Effective mass along ∇x from the ground state's density, in a hexagonal lattice with space group P6

In the infinite continuum, H = −∇² + (∇²√ρ)/√ρ has ground state √ρ, where

ρ = 1 + 0.1 C₁ + 0.15 C₂ − 0.06 C₃
C₁ = sin z
C₂ = [cos x + cos y + cos(x − y)] cos z
C₃ = cos(3x − y) + cos(2x − 3y) + cos(x + 2y)

The coordinates are the phases of the reciprocal basis vectors, in which ∇² = ∂x² + ∂x∂y + ∂y² + 1.5∂z². For small k along ∇x the lowest band is φ|k|². Bound φ = m/m*, which is also a mean-field condensate's superfluid fraction at this density.

Bounds and percentage ranges are rounded outwards (lower limits down, upper ones up). Percentages come from the printed numbers.

For periodic u, the state √ρ exp(iκ(x + u)) has energy κ²J, where J = ⟨ρ|∇(x + u)|²⟩ is a mean over the cell. The best u is exact to order κ², so φ = min J. Subdividing the cell proves 0.35 ≤ ρ ≤ 1.39, so φ ≥ 0.35. By Cauchy–Schwarz, any conserved current also gives a lower bound. A uniform one gives φ ≥ 1/⟨1/ρ⟩ ≥ 0.96. At fixed x, ρ averages to 1, so no u(x) improves on φ ≤ 1.

Any u has a residual r = ∇·ρ∇(x + u), and correcting it would lower J by exactly ⟨r (−∇·ρ∇)⁻¹ r⟩. Replacing ρ there by its extremes puts the minimum between J − R/0.35 and J − R/1.39, where R = ⟨r (−∇²)⁻¹ r⟩. These 38 waves are needed, with −∇²f = tf:

wave | t | mean square
f₁ = sin x cos z | 2.5 | 1/4
f₂ = sin(x − y) cos z | 2.5 | 1/4
f₃ = sin y cos z | 2.5 | 1/4
f₄ = sin(3x − y) | 7 | 1/2
f₅ = sin(2x − 3y) | 7 | 1/2
f₆ = sin(x + 2y) | 7 | 1/2
f₇ = sin(x − y) | 1 | 1/2
f₈ = sin y | 1 | 1/2
f₉ = sin(2x − y) | 3 | 1/2
f₁₀ = sin(x + y) | 3 | 1/2
f₁₁ = sin 2x | 4 | 1/2
f₁₂ = sin(2x − y) cos z | 4.5 | 1/4
f₁₃ = sin(x + y) cos z | 4.5 | 1/4
f₁₄ = sin 2x cos z | 5.5 | 1/4
f₁₅ = sin 2y cos z | 5.5 | 1/4
f₁₆ = sin x sin 2z | 7 | 1/4
f₁₇ = sin(x − y) cos 2z | 7 | 1/4
f₁₈ = sin y cos 2z | 7 | 1/4
f₁₉ = sin(3x − y) sin z | 8.5 | 1/4
f₂₀ = sin(3x − 2y) cos z | 8.5 | 1/4
f₂₁ = sin(2x + y) cos z | 8.5 | 1/4
f₂₂ = sin(x + 2y) sin z | 8.5 | 1/4
f₂₃ = sin(x − 3y) cos z | 8.5 | 1/4
f₂₄ = sin(2x − y) cos 2z | 9 | 1/4
f₂₅ = sin(x + y) cos 2z | 9 | 1/4
f₂₆ = sin 2x cos 2z | 10 | 1/4
f₂₇ = sin 3x cos z | 10.5 | 1/4
f₂₈ = sin(3x − 3y) cos z | 10.5 | 1/4
f₂₉ = sin 3y cos z | 10.5 | 1/4
f₃₀ = sin(4x − 2y) cos z | 13.5 | 1/4
f₃₁ = sin(2x + 2y) cos z | 13.5 | 1/4
f₃₂ = sin(4x − y) cos z | 14.5 | 1/4
f₃₃ = sin(x + 3y) cos z | 14.5 | 1/4
f₃₄ = sin(5x − 4y) | 21 | 1/2
f₃₅ = sin(4x + y) | 21 | 1/2
f₃₆ = sin(x − 5y) | 21 | 1/2
f₃₇ = sin(6x − 2y) | 28 | 1/2
f₃₈ = sin(2x + 4y) | 28 | 1/2

∇x·∇C₁ = 0, ∇x·∇C₂ = −f₁ − 0.5 f₂ − 0.5 f₃ and ∇x·∇C₃ = −2.5 f₄ − 0.5 f₅ − 2 f₆. So u = 0 has r = −0.15 f₁ − 0.075 f₂ − 0.075 f₃ + 0.15 f₄ + 0.03 f₅ + 0.12 f₆ and R = 0.15²×(1/4)/2.5 + 0.075²×(1/4)/2.5 + 0.075²×(1/4)/2.5 + 0.15²×(1/2)/7 + 0.03²×(1/2)/7 + 0.12²×(1/2)/7 ≈ 0.006075, giving 0.9826 ≤ φ ≤ 0.9957. Next vary u in f₁, f₄ and f₆.

−∇·(C₁∇f₁) = 2 f₁₆
−∇·(C₂∇f₁) = (1/8) f₇ + (1/8) f₈ + (3/8) f₉ + (3/8) f₁₀ + (1/2) f₁₁ + (7/8) f₁₇ + (7/8) f₁₈ + (9/8) f₂₄ + (9/8) f₂₅ + (5/4) f₂₆
−∇·(C₃∇f₁) = −(1/4) f₁₅ − f₂₃ + (3/2) f₂₈ + (9/4) f₃₁ + (5/2) f₃₂
−∇·(C₁∇f₄) = 7 f₁₉
−∇·(C₂∇f₄) = (9/4) f₁₂ + (5/2) f₁₄ + (13/4) f₂₀ + (15/4) f₂₇ + (9/2) f₃₀ + (19/4) f₃₂
−∇·(C₃∇f₄) = (7/4) f₅ + (7/4) f₆ + (21/4) f₃₄ + (21/4) f₃₅ + 7 f₃₇
−∇·(C₁∇f₆) = 7 f₂₂
−∇·(C₂∇f₆) = (9/4) f₁₃ + (5/2) f₁₅ + (13/4) f₂₁ + (15/4) f₂₉ + (9/2) f₃₁ + (19/4) f₃₃
−∇·(C₃∇f₆) = (7/4) f₄ − (7/4) f₅ + (21/4) f₃₅ − (21/4) f₃₆ + 7 f₃₈

With coefficients c₁, c₄ and c₆, J = 1 + 0.075 c₁ − 0.15 c₄ − 0.12 c₆ + 0.625 c₁² + 3.5 c₄² − 0.105 c₄c₆ + 3.5 c₆². Near its minimum, u = −0.06 f₁ + 0.022 f₄ + 0.017 f₆ has J ≈ 0.99508 and
r = −0.075 f₂ − 0.075 f₃ − 0.002215 f₄ + 0.030525 f₅ + 0.00331 f₆ + 0.001125 f₇ + 0.001125 f₈ + 0.003375 f₉ + 0.003375 f₁₀ + 0.0045 f₁₁ − 0.007425 f₁₂ − 0.0057375 f₁₃ − 0.00825 f₁₄ − 0.005475 f₁₅ + 0.012 f₁₆ + 0.007875 f₁₇ + 0.007875 f₁₈ − 0.0154 f₁₉ − 0.010725 f₂₀ − 0.0082875 f₂₁ − 0.0119 f₂₂ + 0.0036 f₂₃ + 0.010125 f₂₄ + 0.010125 f₂₅ + 0.01125 f₂₆ − 0.012375 f₂₇ − 0.0054 f₂₈ − 0.0095625 f₂₉ − 0.01485 f₃₀ − 0.019575 f₃₁ − 0.024675 f₃₂ − 0.0121125 f₃₃ + 0.00693 f₃₄ + 0.012285 f₃₅ − 0.005355 f₃₆ + 0.00924 f₃₇ + 0.00714 f₃₈.
Then R ≈ 0.00128 (its largest parts being 44% from f₂, 44% from f₃ and 5.2% from f₅), so 0.9914 ≤ φ ≤ 0.9942. The best u has the symmetry of ∇x·∇ρ, and all such waves up to a cutoff give:

symmetrized waves in u | J ≤ | φ ≥ | φ ≤ | width/(1 − φ) | time
39 with t ≤ 7 | 0.99385 | 0.99360 | 0.99379 | 3.0% | 1 ms
93 with t ≤ 13 | 0.993798 | 0.993677 | 0.993768 | 1.5% | 2 ms
222 with t ≤ 22.5 | 0.9937548 | 0.9937433 | 0.9937519 | 0.14% | 4 ms

So 1.0062873 ≤ m*/m ≤ 1.0062961. Second order in ρ − 1 gives 1 − 0.006075, which is provably too high, by 2.7% to 3.0% of 1 − φ. Along ∇z, φ lies in [0.98457, 0.98458], so that direction is heavier.

Changing the modulation gives:

ρ | second order | certified φ
1 + 0.05 C₁ + 0.075 C₂ − 0.03 C₃ | 0.99848 | [0.99846, 0.99847]
1 − 0.05 C₁ − 0.075 C₂ + 0.03 C₃ | 0.99848 | [0.99847, 0.99848]
1 + 0.15 C₂ − 0.06 C₃ | 0.99393 | [0.99376, 0.99378]
1 + 0.1 C₁ − 0.06 C₃ | 0.99730 | [0.99723, 0.99724]
1 + 0.1 C₁ + 0.15 C₂ | 0.99663 | [0.99658, 0.99659]